A ladder of bounds on the lowest ¹A₁′, ³E′ and ¹E′ levels of LiH₃⁴⁺ (centred triangle, R = 0.8 bohr)

Two electrons move in the continuum around fixed nuclei: H(1), H(2) and H(3) form an equilateral triangle, at a distance R from Li at its centre, where R = 0.8. In atomic units Ĥ = h₁ + h₂ + 1/r₁₂, with h = −∇²/2 − 3/r_Li − 1/r_H(1) − 1/r_H(2) − 1/r_H(3). Energies omit the nuclear repulsion, 3·3/0.8 + 3·1/1.386 ≈ 13.415. The point group is D3h, with Li at (0, 0, 0), H(1) at (0.80, 0, 0), H(2) at (−0.40, 0.69, 0) and H(3) at (−0.40, −0.69, 0). In each of the sectors ¹A₁′ (totally symmetric), ³E′ (transforming like x) and ¹E′, the levels are E₀ ≤ E₁ ≤ …, with each multiplet counted once. Enclose E₀.

Bounds are rounded outwards (lower ones and ρ down, upper ones up). Percentage gaps come from the printed numbers.

The simplest bound unites the centres. With the hydrogen-like g_A = −∇²/2 − 6/r_A, h = (1/2)g_Li + (1/6)g_H(1) + (1/6)g_H(2) + (1/6)g_H(3), so dropping the repulsion and filling each g's shells gives at least −36 for singlets (1s²) and −22.5 for triplets (1s 2s). The states of h below −0.88 are counted by the eigenvalues above 1 of its Birman–Schwinger kernel. Expanding that in 2024 Sturmians, with a bound on the rest, shows that eigenvalue number 31 is at most 0.92, so there are only 30: 7×a₁′ + 6×e′ + 4×a₂″ + 3×e″ + a₂′. Gaussian orbitals |i⟩ approximate those, and 3×e′ + 2×a₂″ + 3×a₁′ + e″ more allow for correlation. Bounds on their residuals prove h ≥ Σ eᵢ|i⟩⟨i| − 0.88(1 − P), where P projects on all 43. These are the main ones used below, with their radius about the centre of charge, their mean inverse distance from each kind of centre (which shows where they sit) and their e:

orbital | √⟨r²⟩ | ⟨1/r_Li⟩ | ⟨1/r_H(1)⟩ | e
1a₁′ | 0.543 | 3.09 | 1.25 | −8.194
1e′ | 1.10 | 1.16 | 1.13 | −3.995
2a₁′ | 1.47 | 1.23 | 0.83 | −3.236
2e′ | 1.8 | 0.67 | 0.70 | −2.078
3a₁′ | 2.0 | 0.63 | 0.61 | −1.920
3e′ | 2.5 | 0.57 | 0.53 | −1.806
4a₁′ | 2.9 | 0.58 | 0.45 | −1.606
4e′ | 3.7 | 0.37 | 0.38 | −1.150

¹A₁′ has 10·11/2 (a₁′⊗a₁′) + 9·10/2 (e′⊗e′) + 6·7/2 (a₂″⊗a₂″) + 4·5/2 (e″⊗e″) + 1·2/2 (a₂′⊗a₂′) = 132 configurations. ³E′ has 10·9 (a₁′⊗e′) + 9·8/2 (e′⊗e′) + 9·1 (e′⊗a₂′) + 6·4 (a₂″⊗e″) + 4·3/2 (e″⊗e″) = 165 configurations. ¹E′ has 10·9 (a₁′⊗e′) + 9·10/2 (e′⊗e′) + 9·1 (e′⊗a₂′) + 6·4 (a₂″⊗e″) + 4·5/2 (e″⊗e″) = 178 configurations. Without repulsion a configuration has its bare energy, the sum of its e. A state with an electron outside P is only known to lie above −8.194 − 0.88 = −9.074, a ceiling on every bound from these orbitals. Bazley's projection restores part of the repulsion: by Cauchy–Schwarz, 1/r₁₂ is at least the operator that is (Q r₁₂ Q)⁻¹ on a set Q of configurations and 0 elsewhere, so that replacement lowers every level.

Alone in Q, a configuration is lifted by 1/⟨r₁₂⟩, which is less than its true ⟨1/r₁₂⟩, while the others stay at their bare energies. The lowest few are:

sector | configuration | bare | ⟨r₁₂⟩ | bare + 1/⟨r₁₂⟩ | ⟨1/r₁₂⟩
¹A₁′ | (1a₁′)² | −8.194 − 8.194 = −16.388 | 0.6909 | −14.94 | 1.95
¹A₁′ | 1a₁′ 2a₁′ | −8.194 − 3.236 = −11.430 | 1.418 | −10.72 | 1.07
¹A₁′ | 1a₁′ 3a₁′ | −8.194 − 1.920 = −10.114 | 1.918 | −9.59 | 0.629
¹A₁′ | 1a₁′ 4a₁′ | −8.194 − 1.606 = −9.800 | 2.801 | −9.44 | 0.520
³E′ | 1a₁′ 1e′ | −8.194 − 3.995 = −12.189 | 1.215 | −11.37 | 0.963
³E′ | 1a₁′ 2e′ | −8.194 − 2.078 = −10.272 | 1.786 | −9.71 | 0.659
³E′ | 1a₁′ 3e′ | −8.194 − 1.806 = −10.000 | 2.402 | −9.58 | 0.514
³E′ | 1a₁′ 4e′ | −8.194 − 1.150 = −9.344 | 3.474 | −9.06 | 0.367
¹E′ | 1a₁′ 1e′ | −8.194 − 3.995 = −12.189 | 1.048 | −11.23 | 1.24
¹E′ | 1a₁′ 2e′ | −8.194 − 2.078 = −10.272 | 1.780 | −9.71 | 0.682
¹E′ | 1a₁′ 3e′ | −8.194 − 1.806 = −10.000 | 2.384 | −9.58 | 0.574
¹E′ | 1a₁′ 4e′ | −8.194 − 1.150 = −9.344 | 3.472 | −9.06 | 0.376

With Q made of all configurations of the lowest orbitals (45 s in all), each sector's first two levels are bounded as follows:

orbitals | size of Q in ¹A₁′ | E₀ ≥ | E₁ ≥ | size of Q in ³E′ | E₀ ≥ | E₁ ≥ | size of Q in ¹E′ | E₀ ≥ | E₁ ≥
1 | 1 | −14.941 | −11.430 | 0 | −12.189 | −10.272 | 0 | −12.189 | −10.272
3 | 2 | −14.922 | −11.430 | 1 | −11.366 | −10.272 | 2 | −11.233 | −10.272
4 | 3 | −14.916 | −11.430 | 1 | −11.366 | −10.272 | 2 | −11.233 | −10.272
5 | 5 | −14.854 | −10.653 | 2 | −11.350 | −10.272 | 3 | −11.233 | −10.272
8 | 10 | −14.853 | −10.651 | 7 | −11.346 | −10.000 | 9 | −11.223 | −10.000
13 | 16 | −14.845 | −10.650 | 14 | −11.326 | −9.710 | 18 | −11.191 | −9.705
18 | 30 | −14.831 | −10.618 | 32 | −11.324 | −9.695 | 37 | −11.189 | −9.689
30 | 66 | −14.822 | −10.607 | 78 | −11.317 | −9.694 | 87 | −11.179 | −9.688
36 | 90 | −14.796 | −10.584 | 110 | −11.309 | −9.680 | 121 | −11.158 | −9.673
43 | 132 | −14.670 | −10.504 | 165 | −11.271 | −9.672 | 178 | −11.094 | −9.666

For a normalized ψ of K symmetrized correlated Gaussians, λ = ⟨Ĥ⟩ is an upper bound and r = (Ĥ − λ)ψ is the residual. If λ < ρ ≤ E₁, then (Ĥ − E₀)(Ĥ − ρ) ≥ 0, which gives Temple's E₀ ≥ λ − ‖r‖²/(ρ − λ). Even with half its kinetic energy, h is certified to stay above −13.2. So with T the electrons' kinetic energy and any s > 0, Ĥ + c ≥ (T + s)/2 for c = 26.4 + s/2. Dividing the product by Ĥ + c discounts the residual's short wavelengths, and gives the weighted bound E₀ ≥ λ − μ(ρ + c)/(ρ − λ) for a certified μ ≥ 2⟨r|(T + s)⁻¹|r⟩. Both norms are rounded up far enough to cover the rounding of λ.

¹A₁′ has ρ = −10.504, s = 5 and c = 28.9:

K | λ | ‖r‖² | μ | Temple's bound | weighted bound | seconds
2 | −14.384 | 38.8 | 0.398 | −24.4 | −16.272 | 0.2
4 | −14.508 | 23.9 | 0.129 | −20.48 | −15.101 | 0.5
8 | −14.555 | 12.3 | 0.0261 | −17.60 | −14.674 | 1.1
16 | −14.5645 | 5.51 | 0.00437 | −15.93 | −14.5843 | 2.4
32 | −14.56601 | 2.79 | 0.000509 | −15.253 | −14.56832 | 6.1
64 | −14.566188 | 0.745 | 3.61×10⁻⁵ | −14.750 | −14.566352 | 20
128 | −14.5661999 | 0.428 | 3.63×10⁻⁶ | −14.672 | −14.5662164 | 76

In the last row ρ − λ = 4.0621999, so the weighted bound subtracts 3.63×10⁻⁶·18.396/4.0621999 ≤ 0.0000165.

³E′ has ρ = −9.672, s = 5 and c = 28.9:

K | λ | ‖r‖² | μ | Temple's bound | weighted bound | seconds
2 | −11.025 | 23.9 | 0.386 | −28.7 | −16.511 | 0.2
4 | −11.186 | 16.5 | 0.129 | −22.1 | −12.825 | 0.4
8 | −11.239 | 10.1 | 0.0383 | −17.69 | −11.709 | 0.9
16 | −11.254 | 5.32 | 0.00872 | −14.62 | −11.360 | 2.2
32 | −11.2576 | 2.28 | 0.00116 | −12.70 | −11.2717 | 6.6
64 | −11.25810 | 0.851 | 0.000136 | −11.795 | −11.25975 | 21
128 | −11.258146 | 0.478 | 1.93×10⁻⁵ | −11.560 | −11.258380 | 76

In the last row ρ − λ = 1.586146, so the weighted bound subtracts 1.93×10⁻⁵·19.228/1.586146 ≤ 0.000234.

¹E′ has ρ = −9.666, s = 5 and c = 28.9:

K | λ | ‖r‖² | μ | Temple's bound | weighted bound | seconds
2 | −10.814 | 25.4 | 0.394 | −33.0 | −17.416 | 0.2
4 | −10.972 | 17.2 | 0.140 | −24.2 | −13.034 | 0.4
8 | −11.020 | 12.1 | 0.0582 | −19.96 | −11.847 | 0.9
16 | −11.044 | 5.90 | 0.0114 | −15.33 | −11.204 | 2.3
32 | −11.0488 | 2.24 | 0.00174 | −12.67 | −11.0731 | 6.4
64 | −11.04939 | 0.952 | 0.000208 | −11.738 | −11.05229 | 21
128 | −11.049466 | 0.571 | 3.26×10⁻⁵ | −11.463 | −11.049920 | 75

In the last row ρ − λ = 1.383466, so the weighted bound subtracts 3.26×10⁻⁵·19.234/1.383466 ≤ 0.000454.

Here are the lower bounds together. In brackets is each one's gap to the best upper bound, relative to the ionization energy (the ion's ground energy, from a separate trial function, less this level's upper bound: −8.193 + 14.566 = 6.373 for ¹A₁′, −8.193 + 11.258 = 3.065 for ³E′, −8.193 + 11.049 = 2.856 for ¹E′).

method | ¹A₁′ | ³E′ | ¹E′
united centres | −36 (336%) | −22.5 (367%) | −36 (874%)
bare | −16.388 (29%) | −12.189 (30%) | −12.189 (40%)
Bazley, one configuration | −14.941 (5.9%) | −11.366 (3.5%) | −11.236 (6.5%)
Bazley, 43 orbitals | −14.670 (1.6%) | −11.271 (0.42%) | −11.094 (1.6%)
Temple | −14.672 (1.7%) | −11.560 (9.8%) | −11.463 (14%)
weighted | −14.5662164 (0.00026%) | −11.258380 (0.0076%) | −11.049920 (0.016%)
E₀ ∈ | [−14.5662164, −14.5661999] | [−11.258380, −11.258146] | [−11.049920, −11.049466]

³E′ − ¹A₁′ is in [3.3078199, 3.3080704], and the first row whose bound on ³E′ proves that order is "bare". ¹E′ − ¹A₁′ is in [3.5162799, 3.5167504], and the first row whose bound on ¹E′ proves that order is "bare". Adding at least 13.415 for the centres puts ¹A₁′ above −1.152, at least 6.070 above separated ground-state Li⁺ + H⁺ + H⁺ + H⁺ (at most −(3 − 5/16)² ≤ −7.222, by a screened 1s² trial function). Adding at least 13.415 for the centres puts ³E′ above 2.156, at least 7.156 above separated ground-state Li²⁺ + H + H⁺ + H⁺ (−9/2 − 1/2 = −5). The lowest triplet is ³E′, as the same methods give ³A₂″ ≥ −10.732, ³A₁′ ≥ −10.678, ³E″ ≥ −9.546 and at least −9.074 in every other sector. The last trial functions have these means, which are not bounds (Σ runs over the electrons, and equivalent centres are averaged):

state | kinetic energy | r₁₂ | 1/r₁₂ | Σ1/r_Li | Σ1/r_H(1)
¹A₁′ | 8.153 | 0.782 | 1.694 | 5.663 | 2.474
³E′ | 7.074 | 1.31 | 0.894 | 4.091 | 2.317
¹E′ | 7.039 | 1.22 | 1.040 | 4.107 | 2.269